Bottom of the lowest band, from local energies, in a body-centred tetragonal lattice with space group I4₁/acd

A particle in the infinite continuum has H = −∇² + V, where

V = −6 C₁
C₁ = sin 2x cos y sin z + sin x sin 2y cos z

The coordinates are the phases bᵢ·r of the conventional cell's reciprocal basis, so ∇² = ∂x² + ∂y² + 0.75∂z², with energies in units of ħ²b₁²/2m. Reciprocal vectors G = (h, j, l) have integer entries with h + j + l even, and |G|² = h² + j² + 0.75l². Bound the least energy E₀, which is measured from V's mean.

Bounds are rounded outwards (lower ones down, upper ones up). Percentages come from the printed numbers.

Term by term V ≥ −(6×2) = −12, and subdividing the cell proves V ≥ v = −6.54. To improve on E₀ ≥ −6.54, write H = (∇ + ∇S)†·(∇ + ∇S) + ε, with S real and periodic. Here ε = V + ∇²S − |∇S|² is the local energy of exp(−S). The first term is nonnegative and annihilates exp(−S), so min ε ≤ E₀ ≤ max ε (Barta).

Build S from C₁. Each symmetrized wave C below has −∇²C = tC, so its coefficient in ∇Cᵢ·∇Cⱼ is that in CᵢCⱼ times (tᵢ + tⱼ − t)/2.

wave | t | size at most
C₁ | 5.75 | 2
C₂ = cos 2x − cos 2y | 4 | 2
C₃ = cos x sin y sin 2z | 5 | 1
C₄ = cos 2x cos 2z + cos 2y cos 2z | 7 | 2
C₅ = cos 3x sin y sin 2z − cos x sin 3y sin 2z | 13 | 2
C₆ = cos 4x + cos 4y | 16 | 2
C₇ = cos 4x cos 2z − cos 4y cos 2z | 19 | 2
C₈ = cos 4x cos 2y − cos 2x cos 4y | 20 | 2
C₉ = cos 3x sin 3y sin 2z | 21 | 1
C₁₀ = cos 4x cos 2y cos 2z + cos 2x cos 4y cos 2z | 23 | 2

C₁² = 1/4 − (1/8) C₂ + (1/4) C₃ − (1/8) C₄ − (1/4) C₅ − (1/8) C₆ + (1/8) C₇ − (1/8) C₈ − (1/4) C₉ + (1/8) C₁₀, so |∇C₁|² = 23/16 − (15/32) C₂ + (13/16) C₃ − (9/32) C₄ + (3/16) C₅ + (9/32) C₆ − (15/32) C₇ + (17/32) C₈ + (19/16) C₉ − (23/32) C₁₀

For S = s₁C₁, ε has mean −1.4375 s₁², and its terms include C₁ times −6 − 5.75 s₁.

The coefficient −24/23 would make ∇²S cancel V. Tuned for a term-by-term estimate, S = −0.62 C₁ gives
ε = −0.552575 − 2.435 C₁ + 0.1801875 C₂ − 0.312325 C₃ + 0.1081125 C₄ − 0.072075 C₅ − 0.1081125 C₆ + 0.1801875 C₇ − 0.2042125 C₈ − 0.456475 C₉ + 0.2762875 C₁₀.
The waves add up to at most 7.898 in size, so E₀ ≥ −8.46, which is no better than v.

Tuned for the true minimum, S = −0.69 C₁ gives
ε = −0.68439375 − 2.0325 C₁ + 0.223171875 C₂ − 0.38683125 C₃ + 0.133903125 C₄ − 0.08926875 C₅ − 0.133903125 C₆ + 0.223171875 C₇ − 0.252928125 C₈ − 0.56536875 C₉ + 0.342196875 C₁₀.
Subdivision proves −2.53 ≤ ε ≤ 2.3 everywhere.

Since min ε is concave in S, it can be maximized numerically, and then proved by subdivision. The listed waves join S in order of their terms' sizes in the last ε above. The shortfall is measured from the upper end of −1.494 ≤ E₀ ≤ −1.493, which Ritz's method and a Schur complement give in 601 fully symmetric functions (the ground state is positive, so it has that symmetry).

waves in S | rounded coefficient of C₁ | E₀ ≥ | relative shortfall | time
C₁ | −0.69 | −2.53 | 69% | 0.4 s
+ C₉, C₁₀ | −0.68 | −2.52 | 69% (little gain) | 2.0 s
+ C₂, C₇, C₈ | −0.84 | −2.01 | 35% | 0.7 s
+ C₃, C₄, C₅, C₆ | −0.86 | −1.84 | 23% | 1.0 s
+ 10 more from the previous row's ε | −0.94 | −1.63 | 9.2% | 1.4 s

Second-order perturbation theory gives −6²×(1/4)/5.75 ≈ −1.565, which is provably too low, by about 4.8% of |E₀|.

Scale V by λ, and compare the first row's bound and relative shortfall with those of the Schur complement on the 4 functions of least t, which lowers λV among the rest to a floor proved afresh for each λ. Barta's bounds use the unrounded coefficients.

λ | E₀ at most | floor of λV | rounded coefficient in S | Barta | Schur
0.25 | −0.09769 | −1.64 | −0.24 | −0.2489 (155%) | −0.09780 (0.11%)
1 | −1.493 | −6.54 | −0.69 | −2.53 (69%) | −1.64 (9.8%)
4 | −14.0 | −26.2 | −1.6 | −16.5 (18%) | −21.8 (56%)
16 | −78.2 | −105 | −3.5 | −83.3 (6.5%) | −116.2 (49%)

Barta's bound is the higher only at λ = 4 and 16.